The Neumann gap of a polyomino of 16 squares

· · · A · · ·
B C D E F G H
I J K L M · ·
· · · N O P ·

With ∂ψ/∂n = 0 on the boundary of these 16 unit squares, the continuum −∇² has λ₁ = 0. Bound λ₂. How good are the upper bounds from its area and moments?

Bounds are rounded outwards (lower ones down, upper ones up). Widths and ratios come from the printed bounds.

Let m be the mean of ψ on a square. Over adjacent pairs, Σ(m − m′)² ≤ ∫|∇ψ|², and the variance within the squares is at most ∫|∇ψ|²/π². Adding the variances between and within them gives 1/λ₂ ≤ 1/a + 1/π², where a is the gap of the squares' graph Laplacian.

Dropping IJ, JK, KL, LM and NO leaves a tree. Join every pair of squares by its path. By Cauchy–Schwarz, 16/a is at most the largest total length of the paths through one link.

link | smaller side | sizes | each side's summed distances to it | total length
DE | BCDIJK | 6, 10 | 9, 19 | 6×10 + 10×9 + 6×19 = 264
EF | FGHMOP | 6, 10 | 9, 19 | 6×10 + 10×9 + 6×19 = 264
CD | BCIJ | 4, 12 | 4, 30 | 4×12 + 12×4 + 4×30 = 216
FM | MOP | 3, 13 | 3, 32 | 3×13 + 13×3 + 3×32 = 174
MO | OP | 2, 14 | 1, 45 | 2×14 + 14×1 + 2×45 = 132
BC | BI | 2, 14 | 1, 43 | 2×14 + 14×1 + 2×43 = 128
FG | GH | 2, 14 | 1, 35 | 2×14 + 14×1 + 2×35 = 112
EL | LN | 2, 14 | 1, 31 | 2×14 + 14×1 + 2×31 = 104
OP | P | 1, 15 | 0, 59 | 15 + 59 = 74
BI | I | 1, 15 | 0, 57 | 15 + 57 = 72
GH | H | 1, 15 | 0, 49 | 15 + 49 = 64
CJ | J | 1, 15 | 0, 45 | 15 + 45 = 60
LN | N | 1, 15 | 0, 45 | 15 + 45 = 60
DK | K | 1, 15 | 0, 37 | 15 + 37 = 52
AE | A | 1, 15 | 0, 33 | 15 + 33 = 48

So a ≥ 2/33 and λ₂ ≥ 0.0602. The full Laplacian has the diagonal (1, 2, 3, 3, 4, 3, 2, 1, 2, 3, 3, 4, 3, 2, 3, 1). With 0.214 taken off it, the pivots are 0.786, 1.79, 2.23, 2.34, 2.09, 2.31, 1.35, 0.047, 1.05, 0.535, −2.00, 5.57, 1.24, 1.60, 1.29, 0.0083. Only K's is negative, so a > 0.214 and λ₂ ≥ 0.209. From above, try a bilinear ψ with these corner values:

  ·   ·   ·   2   1   ·   ·   ·
−15 −13  −8  −1   3  10  15  17
−15 −13  −8  −2   4   9  15  17
−15 −13  −8   0   4   6   7   ·
  ·   ·   ·   3   4   6   7   ·

Summed from A to P, ∫|∇ψ|² = (40 + 24 + 150 + 256 + 154 + 220 + 184 + 24 + 24 + 150 + 304 + 160 + 96 + 60 + 24 + 6)/6 = 938/3, ∫ψ² = (70 + 7068 + 4044 + 940 + 112 + 1630 + 5494 + 9228 + 7068 + 4044 + 880 + 160 + 1236 + 300 + 912 + 1524)/36 = 22355/18 and ∫ψ = 1/4. Without its mean, ψ gives λ₂ ≤ 0.252. On triangles of diameter h, Crouzeix–Raviart elements with Liu's correction, and conforming linear ones, give these lower and upper bounds:

h | edges | lower | upper | width/upper | time
1 | 108 | 0.221 | 0.253 | 13% | 10 ms
1/2 | 408 | 0.230 | 0.243 | 5.3% | 20 ms
1/4 | 1584 | 0.2340 | 0.2388 | 2.0% | 40 ms
1/8 | 6240 | 0.2354 | 0.2373 | 0.80% | 0.3 s (also bounding λ₃ to λ₆)

From the picture's lower left corner, the centroid is (27/8, 15/8), the variances of x and y are 589/192 and 157/192, and their covariance is −9/64. So x, less its mean, gives λ₂ ≤ 0.326, which is 1.4 times the table's 0.2373. The disc of equal area (Szegő–Weinberger) gives 1.8412²π/16 ≤ 0.666, or 2.8 times.